Relaxation rate of a birth–death process with division

A count n = 0, 1, 2, … rises by one at rate b(n) = 12 + 6n (inflow + division) and falls by one at rate d(n) = 0.2n(n − 1)(n − 2) + 0.25n(n + 5) (three-body loss + recombination with an excess partner). Bound the generator's gap Δ, with no cut-off on n.

Bounds are rounded outwards (lower ones down, upper ones up), and the constant B in Hardy's inequality is rounded up. Percentages come from the printed bounds.

For any observable f, the differences f(n+1) − f(n) decay under a tridiagonal matrix whose row n is −d(n), a(n) = b(n) + d(n+1), −b(n+1). Constants drop out, so its lowest level is Δ. A positive trial vector with successive ratios v(n) gives Chen's Barta-type bound Δ ≥ inf κ(n), κ = a(n) − d(n)/v(n−1) − b(n+1)v(n).
With v = 1, κ = 0.6n² − 0.1n − 4.5, and runs −4.5, −4, −2.3, 0.6, 4.7, 10, …. Its least value is at n = 0, and gives no bound.

From π(n+1)/π(n) = b(n)/d(n+1), the equilibrium π runs 0.00049, 0.0039, 0.020, 0.067, 0.145, 0.213, 0.220, 0.168, 0.097, 0.044, 0.016, 0.0048, …, with median 6. Hardy's inequality gives Δ ≥ 1/(4B), where B is the largest product of a tail's probability and the resistance Σ1/(πb) between it and the median. From the unrounded π, the largest on each side are 0.000485 × 189 for n ≤ 0 and 0.164 × 0.205 for n ≥ 8. So Δ ≥ 1/(4 × 0.0917) ≥ 2.72.

To force κ ≥ x, take p(n) = b(n+1)v(n) from the pivots p(n) = a(n) − x − b(n)d(n)/p(n−1):
n | b | d | a | p at x = 8.4, rounded down | at 8.5, up
0 | 12 | 0 | 13.5 | 5.1 | 5
1 | 18 | 1.5 | 21.5 | 7.805 | 7.6
2 | 24 | 3.5 | 31.2 | 12.03 | 11.65
3 | 30 | 7.2 | 43.8 | 17.44 | 16.76
4 | 36 | 13.8 | 60.5 | 23.61 | 22.36
5 | 42 | 24.5 | 82.5 | 30.51 | 27.99
6 | 48 | 40.5 | 111 | 38.88 | 33.05
7 | 54 | 63 | 147.2 | 51.3 | 35.77
8 | 60 | 93.2 | 192.3 | 74.89 | 27.47
9 | 66 | 132.3 | 247.5 | – | −78.86
As p(8) ≥ b(9), continue with v = 1. Then κ(9 + j) − 8.4 ≥ 0.6j² + 10.7j + 34.8 ≥ 0, so Δ ≥ 8.4. The pivot −78.86 shows that a finite block has a level at or below 8.5, so Δ ≤ 8.5.

The same two tests, with x optimized:
pivots kept | tail v | Δ ≥ | Δ ≤ | width over the best upper bound | seconds
2 | 1 | none | 11.0 | – | 0.04
4 | 1 | none | 9.44 | – | 0.04
6 | 1 | 5.79 | 8.88 | 36% | 0.05
8 | 1 | 8.29 | 8.59 | 3.5% | 0.04
10 | 1 | 8.4657 | 8.490 | 0.29% | 0.04
12 | 1 | 8.47451 | 8.47565 | 0.013% | 0.04
14 | 1 | 8.47483 | 8.47487 | <0.001% | 0.04

So 8.47483 ≤ Δ ≤ 8.47487, a width of under 0.001% of the upper bound. Hardy reaches 32% of that bound. The test function n has ⟨b⟩/Var n ≈ 46.7/3.17, about 1.74 times that bound (uncertified).